A ring of 15 squares around 1/4 of a flux quantum

· · A · ·
B C D E F
G ○ ○ H ·
I J ○ K ·
L M N O ·

A flux f = 1/4 threads the hole ○, and the lettered unit squares are field-free, with Neumann walls. Bound the lowest eigenvalue λ₁ of the continuum magnetic Laplacian.

Bounds, including those on the difference between two levels, are rounded outwards (lower ones down, upper ones up). Gaps and that difference come from the printed bounds.

For an upper bound, let ψ have constant modulus, and let its phase change only across the strips from the hole to the outside: C, G, H, K and N of length 1; AD, IJ and JM of length 2. They cross at right angles in J, and add like resistors, to Σ1/length = 13/2, so λ₁ ≤ (π/2)²/(15×13/2) ≤ 0.0254.

From below, split ψ into its means on the squares and a remainder, which costs at least π². That gives 1/λ₁ ≤ 1/a + 1/π², where a is the lowest level of the squares' graph Laplacian, with the phase π/2 on MN. Less 0.0148, that matrix has these Gaussian pivots:

square | neighbours | diagonal | pivot
A | D | 0.9852 | 0.985
B | C G | 1.9852 | 1.985
C | B D | 1.9852 | 1.481
D | A C E | 2.9852 | 1.295
E | D F H | 2.9852 | 2.213
F | E | 0.9852 | 0.533
G | B I | 1.9852 | 1.163
H | E K | 1.9852 | 1.109
I | G J L | 2.9852 | 2.094
J | I M | 1.9852 | 1.508
K | H O | 1.9852 | 1.066
L | I M | 1.9852 | 1.346
M | J L N | 2.9852 | 1.020
N | M O | 1.9852 | 1.005
O | K N | 1.9852 | 0.00095

All 15 are positive, so a > 0.0148 and λ₁ ≥ 0.0147. On Crouzeix–Raviart triangles of diameter h:

h | edges | Liu's bound | linear Ritz | gap/Ritz | time
1 | 104 | 0.0163 | 0.0206 | 21% | 10 ms
1/2 | 388 | 0.0173 | 0.0191 | 9.4% | 20 ms
1/4 | 1496 | 0.01782 | 0.01848 | 3.6% | 40 ms
1/8 | 5872 | 0.01800 | 0.01827 | 1.5% | 0.2 s

Given Liu's bound on a higher level, Lehmann–Goerisch with quartic elements encloses two.

f | graph bound | given | λ₁ | λ₂ | strips' bound
1/12 | 0.00165 | λ₃ ≥ 0.378 | 0.002025 to 0.002026 | 0.2066 to 0.2068 | π²/3510 ≤ 0.00282
1/6 | 0.00661 | λ₃ ≥ 0.41 | 0.008086 to 0.008087 | 0.1819 to 0.1820 | 2π²/1755 ≤ 0.0113
1/4 | 0.0147 | λ₃ ≥ 0.451 | 0.01813 to 0.01814 | 0.1527 to 0.1528 | π²/390 ≤ 0.0254
1/3 | 0.0261 | λ₃ ≥ 0.496 | 0.03208 to 0.03209 | 0.1234 to 0.1235 | 8π²/1755 ≤ 0.0450
5/12 | 0.0405 | λ₃ ≥ 0.544 | 0.04977 to 0.04978 | 0.09604 to 0.09605 | 5π²/702 ≤ 0.0703
1/2 | 0.0558 | λ₃ ≥ 0.586 | 0.068726 to 0.068730 | 0.073795 to 0.073799 | 2π²/195 ≤ 0.102

At f = 1/2 they avoid crossing by 0.00506 to 0.00508, and the lower quartic state has these probabilities, in percent and uncertified:

   ·    ·  9.3    ·    ·
11.7 10.6  8.4  5.8  5.8
10.9    ○    ○  2.5    ·
 9.4  7.9    ○  0.3    ·
 8.3  6.2  2.5  0.4    ·